Bose–Hubbard model on the maple-leaf lattice at filling 1/2

Each site of the infinite maple-leaf lattice (the 3.3.3.3.6 tiling, whose bonds form disjoint hexagons, disjoint triangles and dimers) holds any number of bosons, n = b†b. A site has 2 hexagon bonds, 2 triangle bonds and 1 dimer bond.
H = −Σ_hexagon K_ij − ½ Σ_triangle K_ij − 2 Σ_dimer K_ij + Σ u_i, with K_ij = b_i†b_j + h.c. and u = 6n(n − 1).
Bound e, the lowest energy per site at mean density ⟨n⟩ = 1/2.

Bounds and percentage ranges are rounded outwards (lower ends down, upper ends up). Gaps and other percentages come from the printed numbers.

Anderson's bound writes H as a sum of overlapping cluster Hamiltonians h, each at least its lowest level. A chemical potential handles the density: replacing u by v = u + n shifts e by 0.5. Each h conserves N = Σ n, so small N can be diagonalized (levels at or near the minimum are rounded down, to certified floors). For the tail of large N, h is bounded by a sum of one-site floors, since ±K_ij ≤ n_i + n_j.
A hexagon bond has h = −K₁₂ + 0.2(v₁ + v₂). On |1, 1⟩, |2, 0⟩ (symmetrized) it is [0.4, −2; −2, 2.8]. For N = 0…2 the lowest levels are 0, −0.8001, −0.732. For whole n the floor is 1.2n² − 2n ≥ 2n − 3.2 on each end, so h ≥ 2N − 6.4, which is at least −0.4 from N = 3 on.
A triangle bond has 1/2 times the h of a hexagon bond.
A dimer bond has 2 times the h of a hexagon bond.
So e ≥ −0.5 − 0.8001 − 0.4001 + 1/2 × (−1.6002) ≥ −2.501.

For the star of bonds around a site, let h be 0.54u + 1.19n at the centre, plus the mean of 0.19u + 0.51n − K over its 2 hexagon neighbours, plus the mean of 0.09u + 0.28n − 0.5K over its 2 triangle neighbours, plus 0.18u + 0.54n − K for its dimer neighbour. For N = 0…6 the lowest levels are 0, −0.543, −0.707, −0.7166, −0.613, −0.377, 0.046, and none is below 0.633 from there to N = 9. For whole n the floor is 3.24n² − 4.55n ≥ n − 2.31 on the centre, 0.57n² − 0.815n ≥ n − 1.35 on each of 2 tips, 0.27n² − 0.38n ≥ n − 1.71 on each of 2 tips and 1.08n² − 1.54n ≥ n − 1.46 on one tip, so h ≥ N − 9.89, which is at least 0.11 from N = 10 on. The stars add up to H with u replaced by u + 2.52n, so e ≥ −1.26 − 0.7166 ≥ −1.977.

Trial states bound e from above. The best Gutzwiller product of one-site states that was found has probabilities P(0), P(1), … ≈ 0.530, 0.440, 0.029, 0.001, <0.001, … with |⟨b⟩| = 0.65. From its unrounded amplitudes, on-site energy 0.369 and hopping −2.113 give e ≤ −1.744. Products of clusters of 2 sites, holding all the dimer bonds, give −1.785. Those of 4 sites, holding 1/4 of the hexagon bonds, 1/4 of the triangle bonds and all the dimer bonds, give −1.796.

In the table, a cluster's bonds first have equal weights within a class, each with its share of its ends. Then each u, n and bond gets its own weight. The chemical potential is optimized for every entry. Sectors up to the listed N are certified one by one, on symmetric states, which hold the lowest level by Perron–Frobenius. A star's rim is the bonds among its tips. Gaps from the reweighted bounds to −1.796 are relative to T = 2.12, the size of the hopping energy in the cluster product.
clusters | sites | N ≤ | states in the largest sector | e ≥ (equal) | e ≥ (reweighted) | gap | seconds
bonds | 2, 2, 2 | 24 | 13 | −2.501 | −2.501 | 33% | 0.2
triangles | 3, 3 | 5 | 21 | −2.107 | −2.097 | 14% | 0.1
two triangles on one bond | 4, 4 | 6 | 84 | −2.093 | −2.082 | 13% | 0.3
stars | 6 | 9 | 728 | −1.979 | −1.977 | 8.5% | 0.4
stars with their rims | 6 | 9 | 2002 | −1.999 | −1.983 | 8.8% | 5

For the stars, leaving the weights of n or of u unoptimized gives −1.977 or −1.978. With all weights free, also making equivalent sites agree on every P(n) up to n = 4 adds nothing visible. At the reweighted optimum (−1.977) the 6-site cluster has N = 3, and P(n) ≈ 0.522, 0.457, 0.021, <0.001, … on a site of degree 5, against 0.527, 0.447, 0.026, <0.001, … in the cluster product. Thus −1.977 ≤ e ≤ −1.796, and the Gutzwiller bound is too high by 2.4% to 11% of T.

With the hopping scaled by s, using reweighted stars:
s | e ≥ | Gutzwiller e ≤ | its largest |⟨b⟩|
1/4 | −0.425 | −0.346 | 0.55
1/2 | −0.907 | −0.760 | 0.60
3/4 | −1.428 | −1.231 | 0.63
5/4 | −2.544 | −2.284 | 0.66
3/2 | −3.123 | −2.843 | 0.67
2 | −4.307 | −3.996 | 0.68
As e is concave in s, the true hopping energy at s = 1 is at least (−4.307 + 1.796)/1 = −2.511 and at most (−1.796 + 0.425)/0.75 = −1.828.